Quantum Max Cut on a graph with 14 vertices and 26 edges

On 14 qubits, hᵢⱼ = (1 − SWAPᵢⱼ)/2 projects on a singlet. Bound the top eigenvalue λ of Σ hᵢⱼ over the 26 edges 1–2, 1–6, 1–12, 2–3, 2–9, 3–4, 3–7, 3–11, 4–5, 4–14, 5–6, 5–12, 6–7, 6–12, 6–13, 7–8, 8–9, 8–14, 9–10, 9–13, 9–14, 10–11, 10–14, 11–12, 12–13, 13–14.

Bounds are rounded outwards (lower ones down, upper ones up). Percentages come from the printed bounds, and the share of λ that the matching achieves is rounded down.

Any state's score bounds λ from below. A maximum cut, {1,3,5,7,9,11,13,14} | {2,4,6,8,10,12}, misses 3–7, 3–11, 6–12, 9–13, 9–14, 13–14, and scores 20/2 as a product state. Singlets on the matching 1–2, 3–11, 4–14, 5–12, 6–13, 7–8, 9–10 leave 1/4 on the other edges, and score 7 + 19/4 = 11.75.

From above, a star of d edges has Σh ≤ (d+1)/2, so the positive parts of 2⟨h⟩ − 1 form a fractional matching. Its dual, yᵢ + yⱼ ≥ 1 with y = 1/2 on every vertex, gives λ ≤ (26 + 7)/2 = 16.5.

Squares of Hermitian operators are nonnegative, and expand by h² = h and {hᵢⱼ, hᵢₖ} = (hᵢⱼ + hᵢₖ − hⱼₖ)/2. Images are under the 8 symmetries generated by (6 12)(7 11)(8 10), (1 5)(2 4)(9 14) and (1 8)(2 7)(4 11)(5 10)(6 9)(12 14).
  (2 − (h₁,₂ + h₁,₆ + h₁,₁₂))² = 4 − 2(h₁,₂ + h₁,₆ + h₁,₁₂) − 0.5(h₂,₆ + h₂,₁₂ + h₆,₁₂), weight 20, 4 images
  (2 − (h₁,₂ + h₂,₃ + h₂,₉))² = 4 − 2(h₁,₂ + h₂,₃ + h₂,₉) − 0.5(h₁,₃ + h₁,₉ + h₃,₉), weight 32, 4 images
  (5 − 2(h₂,₃ + h₃,₄ + h₃,₇ + h₃,₁₁))² = 25 − 10(h₂,₃ + h₃,₄ + h₃,₇ + h₃,₁₁) − 2(h₂,₄ + h₂,₇ + h₂,₁₁ + h₄,₇ + h₄,₁₁ + h₇,₁₁), weight 4
  (7 − 3(h₁,₆ + h₅,₆ + h₆,₁₃) − 2(h₆,₇ + h₆,₁₂))² = 49 − 18(h₁,₆ + h₅,₆ + h₆,₁₃) − 13(h₆,₇ + h₆,₁₂) − 4.5(h₁,₅ + h₁,₁₃ + h₅,₁₃) − 3(h₁,₇ + h₁,₁₂ + h₅,₇ + h₅,₁₂ + h₇,₁₃ + h₁₂,₁₃) − 2h₇,₁₂, weight 3, 4 images
  (5 − 2(h₆,₁₃ + h₉,₁₃ + h₁₂,₁₃ + h₁₃,₁₄))² = 25 − 10(h₆,₁₃ + h₉,₁₃ + h₁₂,₁₃ + h₁₃,₁₄) − 2(h₆,₉ + h₆,₁₂ + h₆,₁₄ + h₉,₁₂ + h₉,₁₄ + h₁₂,₁₄), weight 4
The weighted sum is ≥ 0, with constant 4×20×4 + 4×32×4 + 4×25 + 4×3×49 + 4×25 = 1620. Dropping non-edges, each coefficient of −h should reach 103:
  1–2, 4–5, 7–8, 10–11: 20×2 + 32×2 = 104
  8 edges like 1–6: 20×2 + 3×18 + 3×3 = 103
  2–3, 3–4, 3–7, 3–11: 32×2 + 4×10 = 104
  2–9, 4–14, 6–7, 11–12: 32×2 + 3×13 = 103
  6–12, 9–14: 2×20×0.5 + 2×3×13 + 4×2 = 106
  6–13, 9–13, 12–13, 13–14: 3×18 + 3×3 + 4×10 = 103
So λ ≤ 1620/103 < 15.7282.

Diagonalization certifies 13.4856 ≤ λ ≤ 13.4857. Measured from the lower end, the stars are 22% off and these squares 17%. At level k of a hierarchy, a semidefinite program finds the best sum of squares of degree-k polynomials in Paulis or swaps:
  Pauli level 1 (22 moments): λ ≤ 19.0228, 41% off
  swap level 1 (493 moments, 0.2 s): λ ≤ 14.3512, 6.4% off
  Pauli level 2 (493 moments, 0.5 s): λ ≤ 13.9280, 3.3% off

Uncertified ⟨h⟩ at swap level 1 (in brackets, the top eigenstate), for one edge of each symmetry class: 0.70 (0.61) on 1–2, 0.57 (0.53) on 1–6, 0.55 (0.48) on 2–3, 0.57 (0.68) on 2–9, 0.11 (0.10) on 6–12, 0.56 (0.49) on 6–13.

Total spin 7 scores 0. For each lower total spin S, the top eigenvalue, and its bound from swap level 1 with ⟨hS²⟩ = S(S+1)⟨h⟩ imposed:
  S = 6, irrep [13,1], dimension 14 − 1 = 13: x/2 ≈ 3.342, where x⁴ − 18x³ + 115x² − 305x + 280 = 0; bound 3.553
  S = 5, irrep [12,2], dimension 91 − 14 = 77: 6.320; bound 6.802
  S = 4, irrep [11,3], dimension 364 − 91 = 273: 8.929; bound 9.508
  S = 3, irrep [10,4], dimension 1001 − 364 = 637: 11.096; bound 11.605
  S = 2, irrep [9,5], dimension 2002 − 1001 = 1001: 12.697; bound 13.131
  S = 1, irrep [8,6], dimension 3003 − 2002 = 1001: 13.250; bound 14.014
  S = 0, irrep [7,7], dimension 3432 − 3003 = 429: 13.486; bound 14.336
Only S = 0 and 1 have bounds reaching λ.

By the printed squares alone, the matching achieves 11.75/15.7282 ≥ 74.7% of λ.